Be³⁺ in a harmonic well, m = 1: a lower bound from the local energy, built term by term

An electron moves at distance r from a charge 4 fixed at the origin, and at distance ρ from the z axis. A harmonic trap centred on the origin has frequency 40 along z and 0 across. E is the lowest level with angular momentum 1 about the z axis. In atomic units
  H = −∇²/2 + V, with V = 800z² − 4/r.
A large variational calculation gives E ≈ 16.6992 (computed), and the continuum for this symmetry starts at 20. The task is to prove a lower bound without a basis set.

The configurations are 0 ≤ ρ ≤ r, and V = −4/r + 800r² − 800ρ². The lowest state is unique and has no nodes beyond those that its symmetry forces, so it is χ times a function of r and ρ, where χ = x + iy. As ∇²χ = 0, ∇²(χf) = χΔf, where Δf = ∇²f + 2∇χ·∇f/χ. Then
  |∇r|² = 1, |∇ρ|² = 1, ∇r·∇ρ = ρ/r, Δr = 4/r, Δρ = 3/ρ.

The local energy of φ = χ exp(−S) is
  W = Hφ/φ = V + ΔS/2 − |∇S|²/2.
For any state ψ of this form, integration by parts gives ⟨ψ|H − W|ψ⟩ = ∫|∇ψ − ψ∇φ/φ|²/2 ≥ 0, so E ≥ inf W (Barta's inequality). Here S must be finite inside the region. It may have cusps, but no kink across a surface, which would add a delta function to W. W is concave in the coefficients of S, so optimizing them is a convex problem with one constraint for each configuration, and only a few constraints are active. Adding a multiple of f to S changes W at the rate Δf/2 − ∇S·∇f. It can raise the best bound by at most its coefficient times the sum of these rates, weighted by the active constraints' Lagrange multipliers. Limits are for ε → 0⁺. Where W diverges, the constraint is that its leading coefficient is not negative, and the rates are those of that coefficient. The rates use the printed coefficients. Multipliers and optimized values are only computed. The multipliers add up to 1, apart from those where W diverges, and negligible ones are left out. “Proved” means that W ≥ the bound, with its denominators cleared, was verified rigorously for all configurations by Bernstein subdivision. Proved bounds are rounded down, and the gaps and their percentages come from the bounds and E as printed.

Start with S = αr, for which
  W = 2(α − 2)/r − α²/2 + 800r² − 800ρ².
With α = 2, E ≥ −2 is proved, which leaves a gap of 19 to the computed E.
At the optimum, the active constraints are:
  (1) r = 1/ε, ρ = 1/ε (far away, perpendicular to the axis): W → −α²/2, multiplier 0.8
  (2) r = 0.2, ρ = 0.2 (perpendicular to the axis): W = −α²/2 + 10α − 20, multiplier 0.2
Constraint (2) lies on r = ρ, where
  W = 2(α − 2)/ρ − α²/2.

Each new term comes from a scan of simple ones, with constants sized from the variational wave function. Every candidate in turn is added, with all the coefficients roughly optimized, and one is picked by how much of the gap it closes, with a penalty for a long Δf. The other candidates shown are sampled afterwards, favouring those that gain, but leaving out any that beat it or nearly tie. Pairs of the candidates shown are tried too, though some may be skipped. A pair is kept only if it looks clearly better than those tried that include the term picked and have no tiny coefficient. The search also tries dropping a term that it added earlier, or changing any constant in it. These tries are reported only when they are adopted.

Round 1. About 70 candidates are tried for a term βf, including these:
  f = ρ²/(r(0.3 + r)), Δf = 8/(r(0.3 + r)) − 6ρ²/(r³(0.3 + r)) − 6ρ²/(r²(0.3 + r)²) + 2ρ²/(r(0.3 + r)³).
  f = ln(1 + ρ²), Δf = 8/(1 + ρ²) − 4ρ²/(1 + ρ²)².
  f = (r² − ρ²)²/(0.3 + r)³, Δf = 12000(9r − 30r² + 90ρ² − 100r³ + 200rρ²)(r² − ρ²)/(r(3 + 10r)⁵).
  f = r² − ρ², Δf = 2.
  f = ln(0.03 + r² − ρ²), Δf = 2/(0.03 + r² − ρ²) − 4r²/(0.03 + r² − ρ²)² + 4ρ²/(0.03 + r² − ρ²)².
  f = r(r² − ρ²)/(0.3 + r), Δf = 10r/(0.3 + r) − 8ρ²/(r(0.3 + r)) − 10r²/(0.3 + r)² + 10ρ²/(0.3 + r)² + 2r³/(0.3 + r)³ − 2rρ²/(0.3 + r)³.
With all the coefficients optimized again:
  f | rates at (1), (2) | weighted sum | best β | bound
  ρ²/(r(0.3 + r)) | 0, −2.8 | −0.56 | no gain (meaning under about 1% of what is left to gain)
  ln(1 + ρ²) | 0, 3.0 | 0.6 | no gain
  (r² − ρ²)²/(0.3 + r)³ | 0, 0 | 0 | no gain
  r² − ρ² | 1, 1 | 1 | 16 | 13.1
  ln(0.03 + r² − ρ²) | 33, 33 | 33 | 0.47 | 8.4
  r(r² − ρ²)/(0.3 + r) | 1, 0.4 | 0.88 | 20 | 12.2
Keep r² − ρ², so that S = αr + β(r² − ρ²).
With β = 16 and α = 2.4, E ≥ 13 is proved, which leaves a gap of 3.7.
At the optimum, the active constraints are:
  (1) r = 1/ε, ρ = 1/ε (far away, perpendicular to the axis): W → β − α²/2, multiplier 0.62
  (2) r = 0.17, ρ = 0 (along the axis): multiplier 0.38
Constraint (2) lies on ρ = 0, where
  W = 2(α − 2)/r + β + 800r² − (α + 2βr)²/2.

Round 2. About 70 candidates are tried for a term γf, including these:
  f = r(r² − ρ²)/(1 + r), Δf = 2(5r² − 4ρ² + 5r³ − 3rρ² + r⁴)/(r(1 + r)³).
  f = ρ³/(3 + r), Δf = 15ρ/(3 + r) − 10ρ³/(r(3 + r)²) + 2ρ³/(3 + r)³. It makes ε²W → −2γ² at r = 1/ε, ρ = 1/ε, so γ = 0.
  f = ρ²/(r(3 + r)), Δf = 8/(r(3 + r)) − 6ρ²/(r³(3 + r)) − 6ρ²/(r²(3 + r)²) + 2ρ²/(r(3 + r)³).
  f = ρ, Δf = 3/ρ. It makes εW → 3γ/2 at r = 0.2 + ε, ρ = ε, so γ ≥ 0.
  f = r(r² − ρ²)/(0.3 + r).
  f = ln(0.3 + r²), Δf = 10/(0.3 + r²) − 4r²/(0.3 + r²)².
With all the coefficients optimized again:
  f | rates at (1), (2) | weighted sum | best γ | bound
  r(r² − ρ²)/(1 + r) | 1, 0.071 | 0.65 | 5.0 | 15.3
  ρ²/(r(3 + r)) | 0, 7.4 | 2.8 | 2.5 | 15.6
  ρ | −2.4, +∞ | +∞ | 2.2 | 16.6
  r(r² − ρ²)/(0.3 + r) | 1, −0.070 | 0.59 | 7.1 | 15.9
  ln(0.3 + r²) | 0, 6.6 | 2.5 | 0.41 | 13.7
Keep ρ, so that S = αr + β(r² − ρ²) + γρ.
With γ = 2.2, β = 19.82 and α = 0.35, E ≥ 16.568 is proved, which leaves a gap of 0.13.
At the optimum, the active constraint is:
  (1) r = 0.61, ρ = 0.6 (at 80° to the axis): multiplier 1

Round 3. About 70 candidates are tried for a term δf, including these:
  f = ρ⁴/(0.3 + r)³, Δf = 24ρ²/(0.3 + r)³ − 36ρ⁴/(r(0.3 + r)⁴) + 12ρ⁴/(0.3 + r)⁵.
  f = ρ³/r², Δf = 15ρ/r² − 14ρ³/r⁴.
  f = (r² − ρ²)/(1 + r²), Δf = 2/(1 + r²) − 18r²/(1 + r²)² + 18ρ²/(1 + r²)² + 8r⁴/(1 + r²)³ − 8r²ρ²/(1 + r²)³.
  f = ρ⁴/(1 + r)³, Δf = 24ρ²/(1 + r)³ − 36ρ⁴/(r(1 + r)⁴) + 12ρ⁴/(1 + r)⁵.
  f = (r² − ρ²)²/(0.3 + r)³.
  f = ln(1 + r), Δf = 4/(r(1 + r)) − 1/(1 + r)².
The rates are left out, because not all their weighted sums are reliable.
With all the coefficients optimized again:
  f | best δ | bound
  ρ⁴/(0.3 + r)³ | no gain
  ρ³/r² | 0.033 | 16.576
  (r² − ρ²)/(1 + r²) | −0.33 | 16.578
  ρ⁴/(1 + r)³ | no gain
  (r² − ρ²)²/(0.3 + r)³ | 0.081 | 16.575
  ln(1 + r) | no gain
Keep (r² − ρ²)/(1 + r²), so that S = αr + β(r² − ρ²) + γρ + δ(r² − ρ²)/(1 + r²).
With δ = −0.3, γ = 1.97, β = 19.87 and α = 0.56, E ≥ 16.573 is proved, which leaves a gap of 0.13.
At the optimum, the active constraints are:
  (1) r = 0.583, ρ = 0.568 (at 77° to the axis): multiplier 0.6491
  (2) r = 0.65, ρ = 0.65 (perpendicular to the axis): multiplier 0.35
  (3) r = 1.2, ρ = 0.6 (at 30° to the axis): multiplier 0.0009

Round 4. About 60 candidates are tried for a term ηf, including these:
  f = ρ³/(0.3 + r), Δf = 15ρ/(0.3 + r) − 10ρ³/(r(0.3 + r)²) + 2ρ³/(0.3 + r)³. It makes ε²W → −2η² at r = 1/ε, ρ = 1/ε, so η = 0.
  f = ln(3 + r²), Δf = 10/(3 + r²) − 4r²/(3 + r²)².
  f = r²/(1 + r), Δf = 10/(1 + r) − 8r/(1 + r)² + 2r²/(1 + r)³.
  f = ρ⁴/(0.3 + r)³.
With all the coefficients optimized again:
  f | rates at (1), (2), (3) | weighted sum | best η | bound
  ln(3 + r²) | 0.16, 0.43, −19 | 0.24 | 0.15 | 16.608
  r²/(1 + r) | 0.12, 0.57, −28 | 0.25 | 0.090 | 16.598
  ρ⁴/(0.3 + r)³ | 0.69, −0.35, 3.3 | 0.33 | 0.057 | 16.594
Keep ln(3 + r²), so that S = αr + β(r² − ρ²) + γρ + δ(r² − ρ²)/(1 + r²) + η ln(3 + r²).
With η = 0.15, δ = −0.4, γ = 1.79, β = 19.82 and α = 0.658, E ≥ 16.605 is proved, which leaves a gap of 0.094.
At the optimum, the active constraints are:
  (1) r = 0.507, ρ = 0.492 (at 76° to the axis): multiplier 0.546
  (2) r = 1.1, ρ = 1.1 (perpendicular to the axis): multiplier 0.45
  (3) r = 1.15, ρ = 0.55 (at 29° to the axis): multiplier 0.004
  (4) r = ε, ρ = ε (at the origin, perpendicular to the axis): εW → 2α + 3γ/2 − 4, multiplier 0.14

Round 5. About 55 candidates are tried for a term ζf, including these:
  f = ln(0.3 + r²).
  f = (r² − ρ²)²/(3 + r)², Δf = 6(18r + 12ρ² − r³ + 3rρ²)(r² − ρ²)/(r(3 + r)⁴).
  f = ρ²/(0.3 + r²), Δf = 8/(0.3 + r²) − 18ρ²/(0.3 + r²)² + 8r²ρ²/(0.3 + r²)³.
  f = (r² − ρ²)²/(0.3 + r)², Δf = 1200(9r + 60ρ² − 50r³ + 150rρ²)(r² − ρ²)/(r(3 + 10r)⁴).
  f = ρ²/(3 + r), Δf = 8/(3 + r) − 8ρ²/(r(3 + r)²) + 2ρ²/(3 + r)³.
With all the coefficients optimized again:
  f | rates at (1), (2), (3), (4) | weighted sum | best ζ | bound
  ln(0.3 + r²) | 0.77, −1.4, −50, 0 | −0.41 | no gain
  (r² − ρ²)²/(3 + r)² | 0.0043, 0, −8.4, 0 | −0.031 | −1.1 | 16.638
  ρ²/(0.3 + r²) | 0.070, −1.2, 10, 0 | −0.46 | −0.0038 | 16.609
  (r² − ρ²)²/(0.3 + r)² | 0.077, 0, −54, 0 | −0.17 | −0.16 | 16.633
  ρ²/(3 + r) | 0.367, −0.442, 0.960, 0 | 0.0053 | no gain
Keep (r² − ρ²)²/(3 + r)², so that S = αr + β(r² − ρ²) + γρ + δ(r² − ρ²)/(1 + r²) + η ln(3 + r²) + ζ(r² − ρ²)²/(3 + r)².
With ζ = −1.1, η = 0.28, δ = −0.77, γ = 1.57, β = 19.915 and α = 0.823, E ≥ 16.637 is proved, which leaves a gap of 0.062.

In all, S = 0.823r + 19.915(r² − ρ²) + 1.57ρ − 0.77(r² − ρ²)/(1 + r²) + 0.28 ln(3 + r²) − 1.1(r² − ρ²)²/(3 + r)²
gives E ≥ 16.637. The gap is 0.33% of the first one, and 1.9% of the binding energy. Optimized, all the terms give 16.638, and leaving out one that was added earlier would give:
  without r² − ρ²: −2.0
  without ρ: 15.45
  without (r² − ρ²)/(1 + r²): 16.572
  without ln(3 + r²): 16.582